Be³⁺ beside a point charge of −3 at a separation of 2, lowest π state: a lower bound from the local energy, built term by term

An electron moves around two fixed point charges on the z axis: A, of charge 4, at z = −1, and B, of charge −3, at z = 1. Its distances are a from A and b from B. E is the lowest level with angular momentum 1 about the z axis. In atomic units, without the constant Coulomb energy between A and B,
  H = −∇²/2 + V, with V = 3/b − 4/a.
A large variational calculation gives E ≈ −0.72494 (computed), and the continuum for this symmetry starts at 0. The task is to prove a lower bound without a basis set.

The configurations are |a − b| ≤ 2 ≤ a + b. Let c = (a² + b² − 4)/(2ab), the cosine of the angle between the directions to A and B. The lowest state is unique and has no nodes beyond those that its symmetry forces, so it is χ times a function of a and b, where χ = x + iy. As ∇²χ = 0, ∇²(χf) = χΔf, where Δf = ∇²f + 2∇χ·∇f/χ. Then
  |∇a|² = 1, |∇b|² = 1, ∇a·∇b = c, Δa = 4/a, Δb = 4/b.

The local energy of φ = χ exp(−S) is
  W = Hφ/φ = V + ΔS/2 − |∇S|²/2.
For any state ψ of this form, integration by parts gives ⟨ψ|H − W|ψ⟩ = ∫|∇ψ − ψ∇φ/φ|²/2 ≥ 0, so E ≥ inf W (Barta's inequality). Here S must be finite inside the region. It may have cusps, but no kink across a surface, which would add a delta function to W. W is concave in the coefficients of S, so optimizing them is a convex problem with one constraint for each configuration, and only a few constraints are active. Adding a multiple of f to S changes W at the rate Δf/2 − ∇S·∇f. It can raise the best bound by at most its coefficient times the sum of these rates, weighted by the active constraints' Lagrange multipliers. Limits are for ε → 0⁺. Where W diverges, the constraint is that its leading coefficient is not negative, and the rates are those of that coefficient. The rates use the printed coefficients. Multipliers and optimized values are only computed. The multipliers add up to 1, apart from those where W diverges, and negligible ones are left out. “Proved” means that W ≥ the bound, with its denominators cleared, was verified rigorously for all configurations by Bernstein subdivision. Proved bounds are rounded down, and the gaps and their percentages come from the bounds and E as printed.

Start with S = αa + βb, for which
  W = 2(α − 2)/a + (2β + 3)/b − α²/2 − β²/2 − αβc.
With β = −0.4 and α = 2.05, E ≥ −1.39 is proved, which leaves a gap of 0.67 to the computed E.
At the optimum, the active constraints are:
  (1) a = 1/ε, b = 1/ε + 2 (far away, on the axis, on the side of A): W → −α²/2 − αβ − β²/2, multiplier 0.69
  (2) a = 0.33, b = 1.67 (between A and B, on the side of A): multiplier 0.31
Constraint (2) lies on a = 1 + 0.5ℓ, b = 1 − 0.5ℓ for some ℓ, where
  W = −(α − β)²/2 + 4(α − 2)/(2 + ℓ) + 2(2β + 3)/(2 − ℓ).

Each new term comes from a scan of simple ones, with constants sized from the variational wave function. Every candidate in turn is added, with all the coefficients roughly optimized, and one is picked by how much of the gap it closes, with a penalty for a long Δf. The other candidates shown are sampled afterwards, favouring those that gain, but leaving out any that beat it or nearly tie. Pairs of the candidates shown are tried too, though some may be skipped. A pair is kept only if it looks clearly better than those tried that include the term picked and have no tiny coefficient. The search also tries dropping a term that it added earlier, or changing any constant in it. These tries are reported only when they are adopted.

Round 1. About 55 candidates are tried for a term γf, including these:
  f = b²/(3 + b), Δf = 10/(3 + b) − 8b/(3 + b)² + 2b²/(3 + b)³.
  f = a/(3 + b), Δf = 4/(a(3 + b)) − 4a/(b(3 + b)²) − 2c/(3 + b)² + 2a/(3 + b)³.
  f = ln(4 + a − b), Δf = 4/(a(4 + a − b)) − 4/(b(4 + a − b)) + 2(c − 1)/(4 + a − b)².
  f = (a − b)⁶, Δf = 24(a − b)⁵/a − 24(a − b)⁵/b + 60(1 − c)(a − b)⁴.
With all the coefficients optimized again:
  f | rates at (1), (2) | weighted sum | best γ | bound
  b²/(3 + b) | −1.7, 2.2 | −0.49 | −1.6 | −0.84
  a/(3 + b) | 0, 0.77 | 0.24 | 3.1 | −0.75
  ln(4 + a − b) | 0, −0.30 | −0.093 | −0.38 | −1.34
  (a − b)⁶ | 0, 190 | 59 | 0.00026 | −1.35
Keep a/(3 + b), so that S = αa + βb + γa/(3 + b).
With γ = 3, β = −0.23 and α = 1.423, E ≥ −0.748 is proved, which leaves a gap of 0.023.
At the optimum, the active constraints are:
  (1) a = 1.28, b = 2.69 (on the side of A): multiplier 0.93
  (2) a = 0.485, b = 1.515 (between A and B, on the side of A): multiplier 0.07

Round 2. About 50 candidates are tried for a term δf, including these:
  f = ln(5 + ab), Δf = 4a/(b(5 + ab)) + 4b/(a(5 + ab)) + 2c/(5 + ab) − a²/(5 + ab)² − b²/(5 + ab)² − 2abc/(5 + ab)².
  f = ln(2 + ab), Δf = 4a/(b(2 + ab)) + 4b/(a(2 + ab)) + 2c/(2 + ab) − a²/(2 + ab)² − b²/(2 + ab)² − 2abc/(2 + ab)².
  f = a²/(1 + a²), Δf = 2(5 + a²)/(1 + a²)³.
  f = ln(10 + a²), Δf = 10/(10 + a²) − 4a²/(10 + a²)².
With all the coefficients optimized again:
  f | rates at (1), (2) | weighted sum | best δ | bound
  ln(5 + ab) | −0.10, 0.58 | −0.052 | −0.057 | −0.7452
  ln(2 + ab) | −0.24, 1.2 | −0.14 | −0.044 | −0.7420
  a²/(1 + a²) | −0.27, 1.3 | −0.16 | −0.085 | −0.7387
  ln(10 + a²) | 0.031, 0.26 | 0.047 | 0.17 | −0.7411
Keep a²/(1 + a²), so that S = αa + βb + γa/(3 + b) + δa²/(1 + a²).
With δ = −0.09, γ = 3.7, β = −0.22 and α = 1.338, E ≥ −0.7395 is proved, which leaves a gap of 0.015.
At the optimum, the active constraints are:
  (1) a = 1.55, b = 2.7 (on the side of A): multiplier 0.8
  (2) a = 0.56, b = 2.06 (on the side of A): multiplier 0.2

Round 3. About 50 candidates are tried for a term ηf, including these:
  f = ln(3 + b²), Δf = 10/(3 + b²) − 4b²/(3 + b²)².
  f = ln(4 + a − b).
  f = ab/(5 + ab), Δf = −5(20 − 25a² − 4ab − 25b² − a³b − ab³)/(ab(5 + ab)³).
  f = b²/(10 + b²), Δf = 20(50 + b²)/(10 + b²)³.
  f = a/(1 + b), Δf = 4/(a(1 + b)) − 4a/(b(1 + b)²) − 2c/(1 + b)² + 2a/(1 + b)³.
  f = (a − b)⁶.
With all the coefficients optimized again:
  f | rates at (1), (2) | weighted sum | best η | bound
  ln(3 + b²) | −0.14, 0.42 | −0.028 | −0.094 | −0.7361
  ln(4 + a − b) | −0.11, 0.22 | −0.044 | −0.034 | −0.7371
  ab/(5 + ab) | −0.14, 0.42 | −0.028 | −0.14 | −0.7348
  b²/(10 + b²) | −0.059, 0.15 | −0.017 | −0.16 | −0.7362
  a/(1 + b) | −0.106, 0.480 | 0.011 | 0.15 | −0.7375
  (a − b)⁶ | 19, 77 | 31 | 0.000022 | −0.7382
Keep ab/(5 + ab), so that S = αa + βb + γa/(3 + b) + δa²/(1 + a²) + ηab/(5 + ab).
With η = −0.14, δ = −0.05, γ = 3.44, β = −0.215 and α = 1.397, E ≥ −0.7353 is proved, which leaves a gap of 0.010.

So far, S = 1.397a − 0.215b + 3.44a/(3 + b) − 0.05a²/(1 + a²) − 0.14ab/(5 + ab)
gives E ≥ −0.7353. The gap is 1.6% of the first one, and 1.4% of the binding energy. Optimized, all the terms give −0.7348, and leaving out one that was added earlier would give:
  without a/(3 + b): −0.883
  without a²/(1 + a²): −0.7400

The search went further. Those steps are left out, as each gained little or was not proved, but they did lead to a better bound. The best one proved is E ≥ −0.7343, which leaves a gap of 0.0094, and comes from
  S = 1.378a − 0.1968b + 3.33a/(3 + b) − 0.037a²/(1 + a²) − 0.11ab/(5 + ab) − 0.1 ln(3 − a + b).